Raising a 2-RDM bound without knowing the answer: 6 electrons in 6 orbitals of the cyanomethyl anion with its C2–C3 bond stretched to 1.55 Å

The cyanomethyl anion (C₂H₂N⁻, SMILES N#C[CH2-], with its heavy atoms numbered from the left), with its C2–C3 bond stretched from 1.35 to 1.55 Å. Bond lengths in Å: C3–H4, C3–H5 1.09. We keep 6 electrons in 6 delocalized RHF/cc-pVDZ orbitals, named by their main parts, and freeze the other 16. Filled in the mean field: 1 = σ(C3–H4) + σ(C3–H5), 2 = σ(C3–H4) − σ(C3–H5), 3 = p(C3). Empty: 4 = σ*(C2–C3) − σ*(C3–H4) − σ*(C3–H5), 5 = σ*(C2–C3) + σ*(C3–H4) + σ*(C3–H5), 6 = σ*(C3–H4) − σ*(C3–H5).

H = Σ h_pq E_pq + ½ Σ (pq|rs)(E_pq E_rs − δ_qr E_ps), where E_pq = a_p†a_q + b_p†b_q, and a and b annihilate up and down electrons. Our bounds are for this finite model, defined by these rounded integrals, with h_pq = h_qp, (pq|rs) = (qp|rs) = (rs|pq) and all others zero. Repulsion integrals under 12 were replaced by their mean field. All energies are in millihartree.
h11 = −2853, h22 = −2524, h33 = −2186, h44 = −1753, h55 = −1847, h66 = −1855, h13 = −23, h14 = 238, h15 = −286, h26 = −299, h34 = −25, h45 = 81
(11|11) = 575, (11|22) = 518, (11|33) = 440, (11|44) = 460, (11|55) = 514, (11|66) = 518, (22|22) = 509, (22|33) = 413, (22|44) = 448, (22|55) = 470, (22|66) = 513, (33|33) = 477, (33|44) = 426, (33|55) = 458, (33|66) = 447, (44|44) = 484, (44|55) = 490, (44|66) = 484, (55|55) = 565, (55|66) = 509, (66|66) = 564
(12|12) = 148, (13|13) = 53, (14|14) = 62, (15|15) = 76, (16|16) = 50, (23|23) = 18, (24|24) = 48, (25|25) = 40, (26|26) = 110, (34|34) = 34, (35|35) = 19, (36|36) = 20, (45|45) = 95, (46|46) = 97, (56|56) = 41
(11|14) = −41, (11|15) = 82, (11|26) = 35, (11|34) = 12, (11|45) = −60, (22|14) = −23, (22|15) = 28, (22|26) = 33, (22|45) = −38, (33|13) = 23, (33|14) = −72, (33|15) = 49, (33|26) = 88, (33|45) = 24, (44|13) = −20, (44|14) = −57, (44|15) = 24, (44|26) = 59, (44|34) = 23, (44|45) = 30, (55|14) = −72, (55|15) = 78, (55|26) = 80, (55|45) = 19, (66|14) = −46, (66|15) = 33, (66|26) = 71, (66|45) = −14
(12|16) = −21, (12|24) = 37, (12|25) = −51, (12|36) = 26, (12|46) = −108, (12|56) = 47, (13|26) = 18, (13|34) = −31, (14|15) = −39, (14|26) = −73, (14|34) = −15, (14|45) = −31, (15|26) = 35, (15|45) = −21, (16|24) = −46, (16|25) = 24, (16|46) = 16, (16|56) = −28, (24|25) = −27, (24|46) = −26, (24|56) = 34, (25|46) = 48, (25|56) = −16, (26|35) = −12, (26|45) = 52, (35|45) = −14, (36|46) = −21, (46|56) = −32

We want a good lower bound on the energy E of the lowest singlet, and will compare with a trial state only at the end. The variational 2-RDM (two-electron reduced density matrix) lower bound, or bootstrap, is a semidefinite program. Its unknowns are the one- and two-body moments (expectation values), and it minimizes ⟨H⟩ under conditions that the true state meets. The moments that it finds, the minimizer, need not be those of any state. They can be taken real, and averaged over spin rotations and the changes of orbitals' signs that leave H unchanged. We start with the sum rules ⟨N⟩ = 6, ⟨E_pq N⟩ = 6⟨E_pq⟩ and ⟨S²⟩ = 0, and with ⟨O†O⟩ ≥ 0 for every O that removes two electrons (the P condition), adds two (Q) or moves one (G). At each step we try further conditions, going on to larger ones, up to a limit, if none gains much. We shortlist them by their results, and from that list keep the cheapest that gains at least half as much as the best.

For orbital 1, say, n1 = E11, m1 = 2 − n1, S1 is its spin, and z1, s1 and d1 project on zero, single and double occupation. Numbers are computed in floating point unless they are called proved. Proved bounds are rounded outwards. Unproved energies and gains can be off by 1 in their last digit, as we round them so that they add up. Working uses the printed numbers, an expectation value given without working uses the unrounded moments, and a 0 may be a small number rounded.

Step 1. P, Q and G give −8554.554. We show a few of the moments, rounded, in units of 10⁻⁴.
moment | meaning | minimizer
m2 | holes in orbital 2 | 198
n6 | electrons in orbital 6 | 187
m1 | holes in orbital 1 | 160
m2n6 | holes in orbital 2 times electrons in orbital 6 | 296
m2n4 | holes in orbital 2 times electrons in orbital 4 | 207
m1n4 | holes in orbital 1 times electrons in orbital 4 | 181
S1·S2 | spin correlation of orbital 1 and orbital 2 | −37
S4·S6 | spin correlation of orbital 4 and orbital 6 | −30
S2·S6 | spin correlation of orbital 2 and orbital 6 | −20
E62² | a pair from orbital 2 to orbital 6 | −1307
E41E62 | electrons from orbital 1 to orbital 4 and from orbital 2 to orbital 6 | 1201
E51² | a pair from orbital 1 to orbital 5 | −1150

Erdahl's T1 condition is ⟨O†O + OO†⟩ ≥ 0 for any sum O of products of three annihilators. The three-body terms cancel. T2 is like T1, but for products of a creator followed by two annihilators. The negative eigenvalues of the whole T1 matrix, over spin orbitals, add up to −943 in those units, with most weight on products of the orbitals 234 (8%), 156 (8%), 135 (6%) and 124 (6%). Those of T2 add up to −4336, led by 2†15 (3%), 6†24 (3%), 5†24 (2%) and 4†24 (2%).

To find the numbered tests, we scan thousands of simple inequalities at the minimizer, and pick a few that it breaks, favouring short ones with a large estimated gain.

(1) The spin of orbital 2 can couple to orbital 4 only while that holds one electron, and S2·S4 is −¾ in a singlet and ¼ in a triplet. So S2·S4 ≤ ¼ s4.
⟨¼ s4 − S2·S4⟩ = ¼(42) − 17 = −6.5, which is impossible.

(2) An odd number of electrons in orbital 6 leaves a net spin. With Y = n6 − 1 and T = 2 S4 + 2 S5 + S6, Y + 2Tz is odd, so its square is at least 1, and averaging over rotations gives 3Y² + 4T² ≥ 3.
⟨Y²⟩ = ⟨1 − n6 + 2 d6⟩ = 10000 − 187 + 2(64) = 9941
⟨T²⟩ = ⟨3 s4 + 3 s5 + ¾ s6 + 8 S4·S5 + 4 S4·S6 + 4 S5·S6⟩ = 3(42) + 3(13) + ¾(59) + 8(−7) + 4(−30) + 4(−3) = 21.25
⟨3Y² + 4T² − 3⟩ = 3(9941) + 4(21.25) − 30000 = −92, which is impossible.

(3) This tests the amplitude for moving a pair from orbital 1 to orbital 2 with the T2 operators u = E25a1, v = E21a5 and w = E15a2, writing (u,v) for ⟨u†v + vu†⟩.
(u,u) = ⟨m1 − ½ m1m2 − ½ m1n5 + ½ m2n5 − 2 S2·S5⟩ = 160 − ½(162) − ½(168) + ½(66) − 2(1) = 26
(v,v) = ⟨m1 − ½ m1m2 − ½ m1n5 + ½ m2n5 − 2 S1·S2⟩ = 160 − ½(162) − ½(168) + ½(66) − 2(−37) = 102
(w,w) = ⟨m2 − ½ m1m2 + ½ m1n5 − ½ m2n5 − 2 S1·S5⟩ = 198 − ½(162) + ½(168) − ½(66) − 2(0) = 168
(u,v) = ⟨−½ m1 + ¼ m1m2 + ¼ m1n5 − ¼ m2n5 + S1·S2 − S1·S5 + S2·S5⟩ = −½(160) + ¼(162) + ¼(168) − ¼(66) + (−37) − 0 + 1 = −50
(u,w) = ⟨−½ E21²⟩ = −½(68) = −34
(v,w) = ⟨−½ E21²⟩ = −½(68) = −34
For O = 3u + 2v + w, (O,O) = 9(26) + 4(102) + 168 + 12(−50) + 6(−34) + 4(−34) = −130, which is impossible.

Braces limit O to some orbitals. Three sets in braces give the orbitals for each of O's three factors. Doublet or quartet limits O to that spin. We can ask that a few orbitals have a positive reduced density matrix, with only the electron numbers and spins that the other orbitals can complete. Its higher moments are new unknowns, shared with any other condition on those orbitals.
A condition's cost is its number of Lagrange multipliers: one for an equation or inequality, and r(r + 1)/2 for each spin block with r rows, which makes 2034 for P, Q and G. Its least eigenvalue is that of its matrix at the current minimizer, in the moments' units, with a row for each distinct product of operators. Its gain is the rise in the bound when we add it and solve again. A density matrix has a row for each allowed state. Higher moments are chosen to make the least eigenvalue as large as possible, even where kept conditions share them.
To search for good orbitals for a type of condition, we estimate the gains of many choices, solve with up to three of the most promising, and list the best. Other candidates may just take the orbitals of a numbered test. In all we solve with 17 conditions, and list 9.
condition | cost | least eigenvalue | gain
(3) alone | 1 | – | 0.101
(1) for every choice of orbitals | 30 | – | 0.037
T2 on {2,4} | 39 | −1.4 | 0.001
density matrix of {1,2,6} | 105 | −1.3 | 0.591
density matrix of {4,5,6} | 105 | −0.57 | 0.109
(3) for every choice of orbitals | 120 | – | 0.103
quartet T1 | 210 | −12 | 0.843
T1 on {1,3,4,5} | 220 | −16 | 0.459
T1 on {1,4}{3,4}{2,5,6} | 276 | −17 | 0.630
We keep the density matrix of {1,2,6}, and the bound rises to −8553.963.

Step 2. From here on we mostly pick moments that have changed a lot, or that a test below depends on.
moment | meaning | last minimizer | minimizer
m3 | holes in p(C3) | 75 | 67
z2 | orbital 2 empty | 72 | 79
S1·S2 | spin correlation of orbital 1 and orbital 2 | −37 | −33
S2·S6 | spin correlation of orbital 2 and orbital 6 | −20 | −13
E42² | a pair from orbital 2 to orbital 4 | −689 | −805

The negative eigenvalues of T1 add up to −815, led by 156 (9%), 234 (8%), 135 (7%) and 124 (6%). Those of T2 add up to −3904, led by 2†15 (3%), 2†35 (2%), 4†24 (2%) and 1†35 (2%).

(4) W = 3 S1·S2 − 5 S2·S4 vanishes unless orbital 2 has an unpaired electron. If only orbital 1 has one too, W ≥ −9/4, and if only 4 has, W ≥ −5/4. If both have, W is −½ in the quartet and −3 or 4 in the doublets. So W ≥ −3 s2.
⟨3 s2 + 3 S1·S2 − 5 S2·S4⟩ = 3(50) + 3(−33) − 5(14) = −19, which is impossible.

T2′ extends T2 by letting each of its two squares add its own single annihilators, on any of the same orbitals, to O.
(5) This tests the amplitude for moving two electrons from orbital 1 and p(C3) to orbital 4 with the T2′ operators u = a3E31, v = m3a1 and w = E34a4.
(u,u) = ⟨m3 − z3 − 2 S1·S3⟩ = 67 − 29 − 2(−1) = 40
(v,v) = ⟨m3 + 2 z3⟩ = 67 + 2(29) = 125
(w,w) = ⟨1 − ½ m3 − n4 + d4 + ½ m3n4⟩ = 10000 − ½(67) − 154 + 55 + ½(104) = 9919.5
(u,v) = ⟨½ m3 + z3⟩ = ½(67) + 29 = 62.5
(u,w) = ⟨½ E41E43⟩ = ½(530) = 265
(v,w) = ⟨−½ E41E43⟩ = −½(530) = −265
For O = 20u − 11v − w, (O,O) = 400(40) + 121(125) + 9919.5 − 440(62.5) − 40(265) + 22(−265) = −2885.5, which is impossible.

We solve with 18 conditions, and list 10.
condition | cost | least eigenvalue | gain
(5) alone | 1 | – | 0.033
T2 on {1,2} | 39 | 2.4 | 0.000
density matrix of {1,3,4} | 105 | −1.5 | 0.388
(4) for every choice of orbitals | 120 | – | 0.029
(5) for every choice of orbitals | 120 | – | 0.033
quartet T1 | 210 | −12 | 0.611
T1 on {1,3,4,5} | 220 | −14 | 0.513
density matrices of all pairs | 225 | −1.6 | 0.055
doublet T2 on {1,2,4,6}†{1,2}{4,6} | 528 | −7.7 | 0.200
T1 on {1,2,4}{1,2,5}{1,2,5,6} | 551 | −15 | 1.039
We keep quartet T1, and the bound rises to −8553.352.

Step 3.
moment | meaning | last minimizer | minimizer
m3 | holes in p(C3) | 67 | 62
m2n4 | holes in orbital 2 times electrons in orbital 4 | 213 | 181
n4n6 | electrons in orbital 4 times electrons in orbital 6 | 146 | 125
E41E43 | electrons from orbital 1 to orbital 4 and from p(C3) to orbital 4 | 530 | 541
E41E51 | electrons from orbital 1 to orbital 4 and from orbital 1 to orbital 5 | 366 | 415

The negative eigenvalues of T1 add up to −518, led by 135 (6%), 346 (6%), 125 (5%) and 345 (5%). Those of T2 add up to −3125, led by 1†35 (3%), 2†34 (2%), 4†35 (2%) and 2†35 (2%).

(6) This tests the amplitude for moving two electrons from orbital 1 and p(C3) to orbital 4 with the T2′ operators u = a3E31, v = m3a1, w = E31a1 and x = E34a4.
(u,u) = ⟨m3 − z3 − 2 S1·S3⟩ = 39
(v,v) = ⟨m3 + 2 z3⟩ = 117
(w,w) = ⟨½ m3 + z1 − ½ m1m3⟩ = 44
(x,x) = ⟨1 − ½ m3 − n4 + d4 + ½ m3n4⟩ = 9916
(u,v) = ⟨½ m3 + z3⟩ = 59
(u,w) = ⟨m3E31 − ½ E31m1⟩ = 7
(u,x) = ⟨½ E41E43⟩ = 270
(v,w) = ⟨½ m3E31 + ½ E31m1⟩ = 10
(v,x) = ⟨−½ E41E43⟩ = −270
(w,x) = ⟨½ E41²⟩ = −244
For O = 20u − 11v − 5w − x, (O,O) = 400(39) + 121(117) + 25(44) + 9916 − 440(59) − 200(7) − 40(270) + 110(10) + 22(−270) + 10(−244) = −4667, which is impossible.

We solve with 12 conditions, and list 6.
condition | cost | least eigenvalue | gain
(6) alone | 1 | – | 0.055
density matrix of {1,3,4} | 105 | −1.6 | 0.470
T2′ on {3}†{1,4}{1,3,4} | 111 | −8.2 | 0.076
T2 on {1,3,4} | 423 | −12 | 0.188
T1 on {1,2,4,5,6} | 875 | −16 | 1.030
T1 on {1,2,3,4,5} | 875 | −15 | 0.729
We keep T1 on {1,2,4,5,6}, and the bound rises to −8552.322.

Step 4.
moment | meaning | last minimizer | minimizer
m1m2 | holes in orbital 1 times holes in orbital 2 | 140 | 98
m1m3 | holes in orbital 1 times holes in p(C3) | 72 | 38
n5n6 | electrons in orbital 5 times electrons in orbital 6 | 70 | 29
E41² | a pair from orbital 1 to orbital 4 | −488 | −573
E52² | a pair from orbital 2 to orbital 5 | −201 | −379

The negative eigenvalues of T1 add up to −200, led by 346 (9%), 234 (7%), 156 (6%) and 135 (6%). Those of T2 add up to −1198, led by 4†35 (3%), 3†34 (2%), 2†34 (2%) and 3†12 (2%).

We solve with 13 conditions, and list 6.
condition | cost | least eigenvalue | gain
T1 on {1,3,4,5} | 220 | −3.6 | 0.086
density matrices of all pairs | 225 | −0.29 | 0.011
T2 on {1,3,4} | 423 | −5.3 | 0.084
density matrix of {1,3,4,5} | 860 | −0.51 | 0.877
T1 on {1,2,3,4,5} | 875 | −5.6 | 0.219
T1 on {1,3,4}{2,3,4}{1,2,4,5,6} | 1312 | −8.7 | 0.643
We keep the density matrix of {1,3,4,5}, and the bound rises to −8551.445.

Step 5.
moment | meaning | last minimizer | minimizer
m1m3 | holes in orbital 1 times holes in p(C3) | 38 | 9
m3n5 | holes in p(C3) times electrons in orbital 5 | 46 | 17
n4n5 | electrons in orbital 4 times electrons in orbital 5 | 49 | 24
E41² | a pair from orbital 1 to orbital 4 | −573 | −608
E62² | a pair from orbital 2 to orbital 6 | −1257 | −1305

The negative eigenvalues of T1 add up to −68, led by 346 (12%), 146 (8%), 234 (7%) and 226 (7%). Those of T2 add up to −445, led by 6†26 (4%), 2†34 (4%), 2†26 (4%) and 2†16 (3%).

We solve with 17 conditions, and list 9.
condition | cost | least eigenvalue | gain
T2 on {1,2,3} | 423 | 1.4 | 0.000
density matrix of {1,2,3,6} | 860 | −0.18 | 0.163
T1 on {1,2,3,4,6} | 875 | −4.1 | 0.035
T1 on {1,3,4}{2,3,4}{1,2,4,5,6} | 1312 | −4.6 | 0.129
density matrices of {1,2,3,6} and {1,4,5,6} | 1720 | −0.18 | 0.262
T1 on {2,5,6}{1,2,3,4}{1,3,4,6} | 1730 | −7.0 | 0.385
all of T1 | 2695 | −7.0 | 0.458
T2′ on {1,2,3,4,5}†{1,2}{2,4,5,6} | 4458 | −2.6 | 0.150
T2 on {1,2,3,4,5,6}†{1,2,5,6}{2,4,5,6} | 11421 | −6.7 | 0.458
We keep the density matrices of {1,2,3,6} and {1,4,5,6}, and the bound rises to −8551.183.

Step 6.
moment | meaning | last minimizer | minimizer
m2m3 | holes in orbital 2 times holes in p(C3) | 26 | 15
m3n6 | holes in p(C3) times electrons in orbital 6 | 31 | 22
n4n6 | electrons in orbital 4 times electrons in orbital 6 | 79 | 68
E21E64 | electrons from orbital 1 to orbital 2 and from orbital 4 to orbital 6 | 85 | 91
E42E52 | electrons from orbital 2 to orbital 4 and from orbital 2 to orbital 5 | 349 | 385

The negative eigenvalues of T1 add up to −41, led by 346 (10%), 226 (8%), 125 (7%) and 234 (6%). Those of T2 add up to −210, led by 4†26 (5%), 6†26 (5%), 2†26 (5%) and 2†34 (4%).

We solve with 5 conditions, and list 4.
condition | cost | least eigenvalue | gain
density matrices of all pairs | 225 | 0.10 | 0.000
density matrix of {1,2,4,6} | 860 | −0.09 | 0.188
all of T1 | 2695 | −4.0 | 0.284
T2 on {1,2,3,4,5,6}†{1,2,5,6}{2,4,5,6} | 11421 | −4.5 | 0.231
We keep the density matrix of {1,2,4,6}, and the bound rises to −8550.995.

We stop here, as the conditions' gains have become small next to their total so far.

How much is still missing? The bound has risen by 3.559, while the sum of T2's negative eigenvalues, in units of 10⁻⁴, has gone from −4336 to −123. But that sum can't see what T2 itself misses, so a small one doesn't mean a small gap. To know, we need an upper bound.
A configuration lists the number of electrons in each orbital. The upper bound comes from a trial state, here the lowest singlet eigenvector, at −8550.617. Its main configurations, with their weights rounded down, are 222000 98.1%, 112101 0.53%, 202002 0.39%, 112011 0.13%, 202200 0.11%, 022020 0.11%. So the gap was 3.937 and is now 0.378, with 90% of it closed.

These six additions cost 4630. Leaving out each addition in turn would lose 0.000, 0.011, 0.057, 0.266, 0.209 and 0.188. So the density matrix of {1,2,6} could now be dropped. For comparison, P, Q and G would leave 0.553 with all of T1 at a cost of 2695, or 0.030 with all of T2′ at a cost of 30201.

For the conditions that we kept, the Lagrange multipliers write H as a constant plus terms with nonnegative expectation values (a sum-of-squares certificate, too long to print). Rounding them and the trial state, checking in exact arithmetic and rounding the result outwards proves −8550.996 ≤ E ≤ −8550.616.
Evaluating the certificate in the trial state shows where the remaining gap is, rounded so as to add up: 0.041 in P, 0.016 in Q, 0.112 in G, 0.018 in quartet T1, 0.075 in T1 on {1,2,4,5,6}, 0.024 in the density matrix of {1,3,4,5}, 0.075 in the density matrices of {1,2,3,6} and {1,4,5,6} and 0.017 in the density matrix of {1,2,4,6}. The other condition has under 0.001.